Partition function of an Ising spin glass on a sawtooth ring of 8 triangles

Spins σ = ±1 on sites a to p have H = −ΣJσσ′ over 24 bonds.
J = 1: ao, ap, bc, ce, de, eg, fg, gh, ij, jk, km, lm, mn, mo, no
J = −1: ab, ac, cd, ef, gi, hi, ik, kl, op
Bound ln Z at kT = 2.

Bounds are rounded outwards (lower ones down, upper ones up), and the gaps between them come from the printed numbers.

As a trial state, keep only the tree ac, bc, cd, ce, eg, fg, gh, gi, ij, jk, km, lm, mo, no, op. Correlations multiply along it, with t = tanh(1/2) = 0.4621, so the other bonds' J⟨σσ⟩ are: ab via c, t²; ao via cegijkm, t⁸; ap via cegijkmo, −t⁹; de via c, −t²; ef via g, −t²; hi via g, t²; ik via j, −t²; kl via m, −t²; mn via o, t². Gibbs–Bogoliubov adds (−t² + t⁸ − t⁹)/T to 16 ln 2 + 15 ln cosh(1/2), so ln Z ≥ 12.785. Retuning the tree's correlations gives 13.082, with mo moving most, to 0.69.

If a random tree contains each bond with probability ρ, then H is the mean of tree models with couplings J/ρ, and convexity bounds ln Z from above. With the two trees
ab, ac, ap, ce, de, ef, fg, gh, hi, ij, ik, kl, lm, mn, op
ao, bc, cd, ce, ef, eg, gh, gi, ij, jk, km, lm, mo, no, op
equally likely, ln Z ≤ 16 ln 2 + 9 ln cosh(1) + 6 ln cosh(1/2) ≤ 15.716. Over all 34,992 spanning trees, ρ is the effective resistance: 7/12 on ac, ao, ce, eg, gi, ik, km, mo; 31/48 on ab, ap, bc, cd, de, ef, fg, gh, hi, ij, jk, kl, lm, mn, no, op. That gives 15.458.

Any n sites can hold Σρ ≤ n − 1, and within that limit the best ρ evens out |J|/ρ. The densest part is the whole graph, with Σ|J| = 24 for 15 tree bonds. So ln Z ≤ 16 ln 2 + 15 ln cosh(4/5) ≤ 15.452, whatever the signs.

Splitting Z by the relative signs of some spins merges them into one, which feels the sum of their fields. Each line bounds one branch's ln Z with its own best ρ, after any constant ΣJσσ′/T among the merged spins.
a = p: field −b − c; 1/2 + 15 ln 2 + 14 ln cosh(3/4) ≤ 14.513
a = −p: field −b − c + 2o; −1/2 + 15 ln 2 + ln cosh(1) + 13 ln cosh(21/26) ≤ 14.178
a = p = b: field 0; 14 ln 2 + 12 ln cosh(3/4) ≤ 12.8033
a = p = −b: field −2c; 1 + 14 ln 2 + ln cosh(1) + 12 ln cosh(3/4) ≤ 14.2371
a = −p = b: field 2o; −1 + 14 ln 2 + ln cosh(1) + 12 ln cosh(3/4) ≤ 12.2371
a = −p = −b: field −2c + 2o; 14 ln 2 + 2 ln cosh(1) + 11 ln cosh(9/11) ≤ 13.9038
a = p = b = c: field −d + e; 13 ln 2 + 12 ln cosh(3/4) ≤ 12.111
a = p = b = −c: field d − e; 13 ln 2 + 12 ln cosh(3/4) ≤ 12.111
a = p = −b = c: field −d + e; 13 ln 2 + 12 ln cosh(3/4) ≤ 12.111
a = p = −b = −c: field d − e; 2 + 13 ln 2 + 12 ln cosh(3/4) ≤ 14.111
a = −p = b = c: field −d + e + 2o; −1 + 13 ln 2 + ln cosh(1) + 11 ln cosh(9/11) ≤ 11.777
a = −p = b = −c: field d − e + 2o; −1 + 13 ln 2 + ln cosh(1) + 11 ln cosh(9/11) ≤ 11.777
a = −p = −b = c: field −d + e + 2o; −1 + 13 ln 2 + ln cosh(1) + 11 ln cosh(9/11) ≤ 11.777
a = −p = −b = −c: field d − e + 2o; 1 + 13 ln 2 + ln cosh(1) + 11 ln cosh(9/11) ≤ 13.777
The table sums Z over these branches and those of further splits, giving each its own retuned tree for the lower bound. The spins are picked greedily for the upper bound, in an untimed search. Gaps are relative to ln Z − 16 ln 2, which by enumeration is 2.646.
spins merged | ln Z ≥ | ln Z ≤ | gap | time
ap | 13.202 | 15.053 | 70% | 0.1 s
apb | 13.255 | 14.975 | 65% | 0.2 s
apbc | 13.252 | 14.992 | 66% | 0.5 s
apbcd | 13.354 | 14.675 | 50% | 0.8 s
apbcde | 13.346 | 14.733 | 52% | 2 s
apbcdef | 13.448 | 14.416 | 37% | 3 s
apbcdefg | 13.445 | 14.475 | 39% | 5 s

Of eight rings of 3 bonds, aop, cde, efg, ijk and klm are frustrated. Enumeration gives the levels −14 (×242), −10 (×2600), −6 (×10448), −2 (×20072), … and ln Z = 13.736. Bethe's choice ρ = 1 gives 13.973. At other temperatures, without branching, ln Z is bounded as follows.
T | tree ≥ | exact | reweighted ≤
8 | 11.20 | 11.27 | 11.39
4 | 11.56 | 11.80 | 12.26
1 | 18.44 | 19.68 | 25.30
1/2 | 31.60 | 33.49 | 48.72